Raising a 2-RDM bound without knowing the answer: the valence electrons of BeGa at 3.65 Å

BeGa, with its nuclei 3.65 Å apart along z. We keep 5 electrons in 8 delocalized ROHF/def2-SVP orbitals of the doublet, named by their main parts, and freeze the other 30. Filled in the mean field: 1 = s(Ga), 2 = s(Be). Half filled: 3 = px(Ga). Empty: 4 = pz(Be) − pz(Ga), 5 = py(Ga) + py(Be), 6 = px(Be), 7 = py(Ga) − py(Be), 8 = pz(Be) + pz(Ga).

H = Σ h_pq E_pq + ½ Σ (pq|rs)(E_pq E_rs − δ_qr E_ps), where E_pq = a_p†a_q + b_p†b_q, and a and b annihilate up and down electrons. Our bounds are for this finite model, defined by these rounded integrals, with h_pq = h_qp, (pq|rs) = (qp|rs) = (rs|pq) and all others zero. Repulsion integrals under 8 were replaced by their mean field. All energies are in millihartree.
h11 = −1398, h22 = −1083, h33 = −1035, h44 = −1051, h55 = −1041, h66 = −934, h77 = −948, h88 = −976, h12 = 19, h14 = −49, h18 = 31, h24 = −70, h28 = −54, h36 = 4, h48 = 52, h57 = −47
(11|11) = 358, (11|22) = 155, (11|33) = 300, (11|44) = 250, (11|55) = 284, (11|66) = 146, (11|77) = 179, (11|88) = 229, (22|22) = 328, (22|33) = 144, (22|44) = 229, (22|55) = 179, (22|66) = 331, (22|77) = 298, (22|88) = 269, (33|33) = 287, (33|44) = 214, (33|55) = 240, (33|66) = 139, (33|77) = 161, (33|88) = 198, (44|44) = 246, (44|55) = 221, (44|66) = 220, (44|77) = 221, (44|88) = 249, (55|55) = 259, (55|66) = 171, (55|77) = 199, (55|88) = 214, (66|66) = 361, (66|77) = 290, (66|88) = 261, (77|77) = 295, (77|88) = 251, (88|88) = 274
(12|12) = 11, (13|13) = 60, (14|14) = 44, (15|15) = 55, (17|17) = 14, (18|18) = 29, (24|24) = 38, (25|25) = 15, (26|26) = 70, (27|27) = 58, (28|28) = 44, (34|34) = 11, (35|35) = 14, (45|45) = 11, (46|46) = 9, (47|47) = 9, (48|48) = 90, (57|57) = 65, (58|58) = 9, (67|67) = 16, (68|68) = 13, (78|78) = 13
(11|12) = −28, (11|18) = −18, (11|24) = 38, (11|28) = 11, (11|36) = −21, (11|48) = −84, (11|57) = 71, (22|12) = 28, (22|14) = 24, (22|24) = −23, (22|28) = 24, (22|36) = 19, (22|48) = 86, (22|57) = −74, (33|12) = −22, (33|18) = −13, (33|24) = 30, (33|28) = 10, (33|36) = −20, (33|48) = −62, (33|57) = 53, (44|14) = 9, (44|18) = −8, (44|24) = 8, (44|28) = 8, (55|12) = −14, (55|18) = −13, (55|24) = 22, (55|28) = 13, (55|36) = −10, (55|48) = −39, (55|57) = 42, (66|12) = 29, (66|14) = 24, (66|24) = −26, (66|28) = 24, (66|36) = 23, (66|48) = 87, (66|57) = −74, (77|12) = 18, (77|14) = 17, (77|24) = −17, (77|28) = 20, (77|36) = 12, (77|48) = 58, (77|57) = −59, (88|12) = 9, (88|14) = 18, (88|18) = −9, (88|28) = 23, (88|48) = 29, (88|57) = −22
(12|14) = 13, (12|48) = 25, (12|57) = −22, (13|23) = −8, (13|26) = 9, (14|18) = −31, (14|28) = 16, (14|48) = 16, (14|57) = −13, (15|17) = 26, (15|27) = −13, (16|26) = 8, (24|28) = 30, (24|48) = −32, (24|57) = 22, (25|27) = −27, (26|46) = −10, (26|68) = 8, (27|47) = −9, (34|38) = −8, (36|48) = 17, (36|57) = −15, (45|78) = −8, (46|68) = 8, (48|57) = −63

We want a good lower bound on the energy E of the lowest doublet, and will compare with a trial state only at the end. The variational 2-RDM (two-electron reduced density matrix) lower bound, or bootstrap, is a semidefinite program. Its unknowns are the one- and two-body moments (expectation values), and it minimizes ⟨H⟩ under conditions that the true state meets. The moments that it finds, the minimizer, need not be those of any state. They can be taken real, and averaged over spin rotations and the changes of orbitals' signs that leave H unchanged. For an open shell, averaging over rotations makes the program smaller but the bound weaker. We start with the sum rules ⟨N⟩ = 5, ⟨E_pq N⟩ = 5⟨E_pq⟩ and ⟨S²⟩ = ¾, and with ⟨O†O⟩ ≥ 0 for every O that removes two electrons (the P condition), adds two (Q) or moves one (G). At each step we try further conditions, going on to larger ones, up to a limit, if none gains much. We shortlist them by their results, and from that list keep the cheapest that gains at least two thirds as much as the best.

For orbital 1, say, α1 = a1†a1, β1 = b1†b1, α1′ = 1 − α1, n1 = E11, m1 = 2 − n1, q1 = n1 − 1, S1 is its spin, and s1 and d1 project on single and double occupation. Numbers are computed in floating point unless they are called proved. Proved bounds are rounded outwards. Unproved energies and gains can be off by 1 in their last digit, as we round them so that they add up. Working uses the printed numbers, an expectation value given without working uses the unrounded moments, and a 0 may be a small number rounded.

Step 1. P, Q and G give −3958.608. We show a few of the moments, rounded, in units of 10⁻⁴.
moment | meaning | minimizer
q3 | excess electrons in px(Ga) | −4899
n5 | electrons in orbital 5 | 3048
n4 | electrons in orbital 4 | 2654
q3n5 | excess electrons in px(Ga) times electrons in orbital 5 | −2859
m2n4 | holes in s(Be) times electrons in orbital 4 | 2007
m2n6 | holes in s(Be) times electrons in px(Be) | 1667
S3·S6 | spin correlation of px(Ga) and px(Be) | −241
S5·S7 | spin correlation of orbital 5 and orbital 7 | −201
S3·S4 | spin correlation of px(Ga) and orbital 4 | 175
E62² | a pair from s(Be) to px(Be) | −3661
E42² | a pair from s(Be) to orbital 4 | −2696
E72² | a pair from s(Be) to orbital 7 | −2601

Erdahl's T1 condition is ⟨O†O + OO†⟩ ≥ 0 for any sum O of products of three annihilators. The three-body terms cancel. T2 is like T1, but for products of a creator followed by two annihilators. The negative eigenvalues of the whole T1 matrix, over spin orbitals, add up to −2436 in those units, with most weight on products of the orbitals 138 (13%), 135 (9%), 137 (9%) and 134 (7%). Those of T2 add up to −28651, led by 1†12 (3%), 2†18 (2%), 1†13 (2%) and 2†14 (2%).

To find the numbered tests, we scan thousands of simple inequalities at the minimizer, and pick a few that it breaks, favouring short ones with a large estimated gain.

(1) X = β1′ + β3 − α1′ takes integer values, so X(X − 1) ≥ 0.
⟨½X(X − 1)⟩ = ⟨α1′ − α1′β1′ − α1′β3 + β1′β3⟩ = 482 − 470 − 288 + 195 = −81, which is impossible.

(2) The spin of px(Be) can't pair fully with px(Ga) and orbital 4 at once. They have spin j ≤ 1, and its product with a spin ½ is at least −(j + 1)/2. So S6·(S3 + S4) ≥ −s6.
⟨s6 + S3·S6 + S4·S6⟩ = 141 + (−241) + (−41) = −141, which is impossible.

T2′ extends T2 by letting each of its two squares add its own single annihilators, on any of the same orbitals, to O. Braces limit O to some orbitals. Three sets in braces give the orbitals for each of O's three factors. Doublet or quartet limits O to that spin. We can ask that a few orbitals have a positive reduced density matrix, with only the electron numbers and spins that the other orbitals can complete. Its higher moments are new unknowns, shared with any other condition on those orbitals.
A condition's cost is its number of Lagrange multipliers: one for an equation or inequality, and r(r + 1)/2 for each spin block with r rows, which makes 6304 for P, Q and G. Its least eigenvalue is that of its matrix at the current minimizer, in the moments' units, with a row for each distinct product of operators. Its gain is the rise in the bound when we add it and solve again. A density matrix has a row for each allowed state. Higher moments are chosen to make the least eigenvalue as large as possible, even where kept conditions share them.
To search for good orbitals for a type of condition, we estimate the gains of many choices, solve with up to three of the most promising, and list the best. Other candidates may just take the orbitals of a numbered test. In all we solve with 12 conditions, and list 8.
condition | cost | least eigenvalue | gain
(1) alone | 1 | – | 0.314
(2) alone | 1 | – | 0.052
(2) for every choice of orbitals | 168 | – | 0.102
density matrices of {1,2,3}, {1,3,6} and {1,3,7} | 312 | −20 | 0.926
T2 on {1,3,7} | 423 | −182 | 0.494
T2 on {1,2}†{1}{1,2,3,4,5,7,8} | 429 | −185 | 2.577
doublet T1 on {1,4}{5,7}{1,2,3,6,8} | 741 | −132 | 0.871
T2′ on {1,2}†{1,4,8}{2,3,8} | 1126 | −194 | 1.226
We keep T2 on {1,2}†{1}{1,2,3,4,5,7,8}, and the bound rises to −3956.031.

Step 2. From here on we mostly pick moments that have changed a lot, or that a test below depends on.
moment | meaning | last minimizer | minimizer
n6 | electrons in px(Be) | 965 | 956
S1·S3 | spin correlation of s(Ga) and px(Ga) | 140 | 18
S2·S5 | spin correlation of s(Be) and orbital 5 | −37 | −15
S3·S8 | spin correlation of px(Ga) and orbital 8 | −77 | −15
E12E84 | electrons from s(Be) to s(Ga) and from orbital 4 to orbital 8 | 153 | 9

The negative eigenvalues of T1 add up to −1312, led by 228 (15%), 226 (11%), 145 (10%) and 227 (10%). Those of T2 add up to −23307, led by 6†28 (2%), 1†12 (2%), 8†48 (2%) and 7†28 (2%).

(3) Let T = S5 + S7, the spin of orbitals 5 and 7, and R = S − T. They must couple to spin ½, so T·S = ½(S² + T² − R²) is 0 if T² = 0, and otherwise has these ranges: T² = ¾, −¼ to ¾; T² = 2, −½ to 1. So T² − T·S ≥ 0.
⟨T·R⟩ = ⟨S1·S5 + S2·S5 + S3·S5 + S4·S5 + S5·S6 + S5·S8 + S1·S7 + S2·S7 + S3·S7 + S4·S7 + S6·S7 + S7·S8⟩ = −20 + (−15) + 22 + 130 + 34 + 57 + (−5) + (−35) + 21 + 23 + 65 + 54 = 331
With T·S = T² + T·R, ⟨T² − T·S⟩ = ⟨−T·R⟩ = −331, which is impossible.

(4) W = S3·S6 − 3 S6·S7 vanishes unless px(Be) has an unpaired electron. If only orbital 3 has one too, W ≥ −¾, and if only 7 has, W ≥ −¾. If both have, W is −½ in the quartet and ½ ± ½√13 in the doublets. So, rounding down, W ≥ −(11/8) s6.
⟨(11/8) s6 + S3·S6 − 3 S6·S7⟩ = (11/8)(142) + (−155) − 3(65) ≈ −155, which is impossible.

(5) The spin of orbital 7 can couple to px(Be) only while that holds one electron, and S6·S7 is −¾ in a singlet and ¼ in a triplet. So S6·S7 ≤ ¼ s6.
⟨¼ s6 − S6·S7⟩ = ¼(142) − 65 = −29.5, which is impossible.

We solve with 20 conditions, and list 12. From a long list like this one we also drop some at random, but never the best of all.
condition | cost | least eigenvalue | gain
(5) alone | 1 | – | 0.046
(4) alone | 1 | – | 0.056
(3) for every choice of orbitals | 28 | – | 0.591
(5) for every choice of orbitals | 56 | – | 0.063
(4) for every choice of orbitals | 336 | – | 0.068
doublet T1 on {5,7}{1,2,8}{1,2,4,8} | 465 | −56 | 0.114
T2 on {1,8}†{1,2,4}{2,4,8} | 484 | −93 | 0.465
quartet T2 on {1,2,4,6,8} | 1275 | −112 | 1.288
T2′ on {1,2,4,8}†{1,2}{2,4,8} | 1588 | −138 | 1.270
T2′ on {1,2,4,8}†{1,2,8}{1,2,4,8} | 2646 | −181 | 1.601
T1 on {1,2,4,5,7,8} | 2695 | −60 | 0.147
T2′ on {1,2,4,8} | 2928 | −197 | 1.679
We keep quartet T2 on {1,2,4,6,8}, and the bound rises to −3954.743.

Step 3.
moment | meaning | last minimizer | minimizer
d6 | px(Be) doubly occupied | 407 | 409
n4 | electrons in orbital 4 | 2734 | 2133
S2·S3 | spin correlation of s(Be) and px(Ga) | −71 | −206
S3·S6 | spin correlation of px(Ga) and px(Be) | −155 | −257
E21E75 | electrons from s(Ga) to s(Be) and from orbital 5 to orbital 7 | 216 | 327

The negative eigenvalues of T2 add up to −20591, led by 2†23 (3%), 6†36 (3%), 1†12 (2%) and 3†26 (2%).

(6) X = α3 + α6 − β6 takes integer values, so X(X − 1) ≥ 0.
⟨½X(X − 1)⟩ = ⟨β6 + α3α6 − α3β6 − α6β6⟩ = 486 + 18 − 190 − 409 = −95, which is impossible.

We solve with 8 conditions, and list 6.
condition | cost | least eigenvalue | gain
(6) alone | 1 | – | 0.052
density matrix of {3,6} | 15 | −25 | 0.063
density matrices of {1,2,3}, {2,3,6}, {3,6,7} and {5,6,7} | 416 | −10 | 0.984
T2 on {1,2,6}†{1,2,6}{1,3,6} | 1074 | −137 | 0.677
T2 on {1,2,3,6} | 2380 | −143 | 0.714
T2′ on {1,2,4,8} | 2928 | −109 | 0.528
We keep the density matrices of {1,2,3}, {2,3,6}, {3,6,7} and {5,6,7}, and the bound rises to −3953.759.

Step 4.
moment | meaning | last minimizer | minimizer
s3 | px(Ga) singly occupied | 5254 | 4354
S1·S4 | spin correlation of s(Ga) and orbital 4 | −6 | −4
S3·S6 | spin correlation of px(Ga) and px(Be) | −257 | −65
S4·S6 | spin correlation of orbital 4 and px(Be) | −9 | 1
E75 | an electron from orbital 5 to orbital 7 | 539 | 721

The negative eigenvalues of T2 add up to −16576, led by 1†12 (2%), 2†25 (2%), 2†24 (2%) and 1†16 (2%).

(7) While orbital 4 holds one electron, the other orbitals have spin 0 or 1, to make ½ in all. Then S4·S = ½(S² + S4² − (S − S4)²) is ¾ or −¼. So S4·S ≤ ¾ s4.
⟨S4·S⟩ = ⟨¾ s4 + S1·S4 + S2·S4 + S3·S4 + S4·S5 + S4·S6 + S4·S7 + S4·S8⟩ = ¾(1782) + (−4) + 17 + 122 + 124 + 1 + 22 + (−124) = 1494.5
⟨¾ s4 − S4·S⟩ = ¾(1782) − 1494.5 = −158, which is impossible.

We solve with 8 conditions, and list 5.
condition | cost | least eigenvalue | gain
(7) for every choice of orbitals | 8 | – | 0.067
quartet T2 on {1,2,3,4,6} | 1275 | −61 | 0.231
T2 on {1,2,3,6} | 2380 | −128 | 0.341
T2′ on {1,2,4,8} | 2928 | −103 | 0.529
T2 on {1,2,4,7,8}†{1,8}{1,2,4,5,7} | 5595 | −91 | 0.917
We keep T2 on {1,2,4,7,8}†{1,8}{1,2,4,5,7}, and the bound rises to −3952.842.

Step 5.
moment | meaning | last minimizer | minimizer
s3 | px(Ga) singly occupied | 4354 | 4730
S2·S5 | spin correlation of s(Be) and orbital 5 | −150 | −62
S3·S4 | spin correlation of px(Ga) and orbital 4 | 122 | 153
S3·S8 | spin correlation of px(Ga) and orbital 8 | −64 | −28
E75 | an electron from orbital 5 to orbital 7 | 721 | 738

The negative eigenvalues of T2 add up to −12179, led by 1†12 (3%), 1†16 (3%), 2†22 (2%) and 2†26 (2%).

(8) Let T = S4 + S8, the spin of orbitals 4 and 8, and R = S − T. They must couple to spin ½, so T·S = ½(S² + T² − R²) is 0 if T² = 0, and otherwise has these ranges: T² = ¾, −¼ to ¾; T² = 2, −½ to 1. So T² − T·S ≥ 0.
⟨T·R⟩ = ⟨S1·S4 + S2·S4 + S3·S4 + S4·S5 + S4·S6 + S4·S7 + S1·S8 + S2·S8 + S3·S8 + S5·S8 + S6·S8 + S7·S8⟩ = −31 + 1 + 153 + 84 + (−11) + 27 + (−2) + (−32) + (−28) + 48 + 24 + 27 = 260
With T·S = T² + T·R, ⟨T² − T·S⟩ = ⟨−T·R⟩ = −260, which is impossible.

condition | cost | least eigenvalue | gain
(8) alone | 1 | – | 0.121
T2 on {1,2,3,6}†{1,2,4}{2,3,6} | 2874 | −127 | 0.327
T2 on {2,4,5,7,8} | 9150 | −124 | 0.356
T2′ on {1,2,3,6,8}†{1,2,4,6}{2,3,4,6} | 9403 | −155 | 0.543
We keep T2′ on {1,2,3,6,8}†{1,2,4,6}{2,3,4,6}, and the bound rises to −3952.299.

We stop here, as the conditions' gains have become small next to their total so far.

How much is still missing? The bound has risen by 6.309, while the sum of T2's negative eigenvalues, in units of 10⁻³, has gone from −2865 to −878. But that sum can't see what T2 itself misses, so a small one doesn't mean a small gap. To know, we need an upper bound.
A configuration lists the number of electrons in each orbital. The upper bound comes from a trial state, here the lowest doublet eigenvector, at −3943.723. Its main configurations, with their weights rounded down, are 22100000 87.3%, 20100200 3.0%, 20100020 1.9%, 20110001 1.4%, 20101010 1.2%, 20120000 1.1%. So the gap was 14.885 and is now 8.576, with 42% of it closed.

These five additions cost 17118. Leaving out each addition in turn would lose 0.000, 0.241, 0.647, 0.652 and 0.543. So T2 on {1,2}†{1}{1,2,3,4,5,7,8} could now be dropped. For comparison, P, Q and G would leave 12.505 with all of T1 at a cost of 15792, or 1.477 with all of T2′ at a cost of 164856.

For the member of the multiplet with Sz = S, which S₊ annihilates, instead of the average over rotations, P, Q and G alone would cost 18200 and leave an energy gap of 8.847.

For the conditions that we kept, the Lagrange multipliers write H as a constant plus terms with nonnegative expectation values (a sum-of-squares certificate, too long to print). Rounding them and the trial state, checking in exact arithmetic and rounding the result outwards proves −3952.300 ≤ E ≤ −3943.723.
Evaluating the certificate in the trial state shows where the remaining gap is, rounded so as to add up: 2.261 in P, 0.935 in Q, 3.106 in G, 0.198 in quartet T2 on {1,2,4,6,8}, 0.303 in the density matrices of {1,2,3}, {2,3,6}, {3,6,7} and {5,6,7}, 0.916 in T2 on {1,2,4,7,8}†{1,8}{1,2,4,5,7} and 0.857 in T2′ on {1,2,3,6,8}†{1,2,4,6}{2,3,4,6}. The other condition has under 0.001.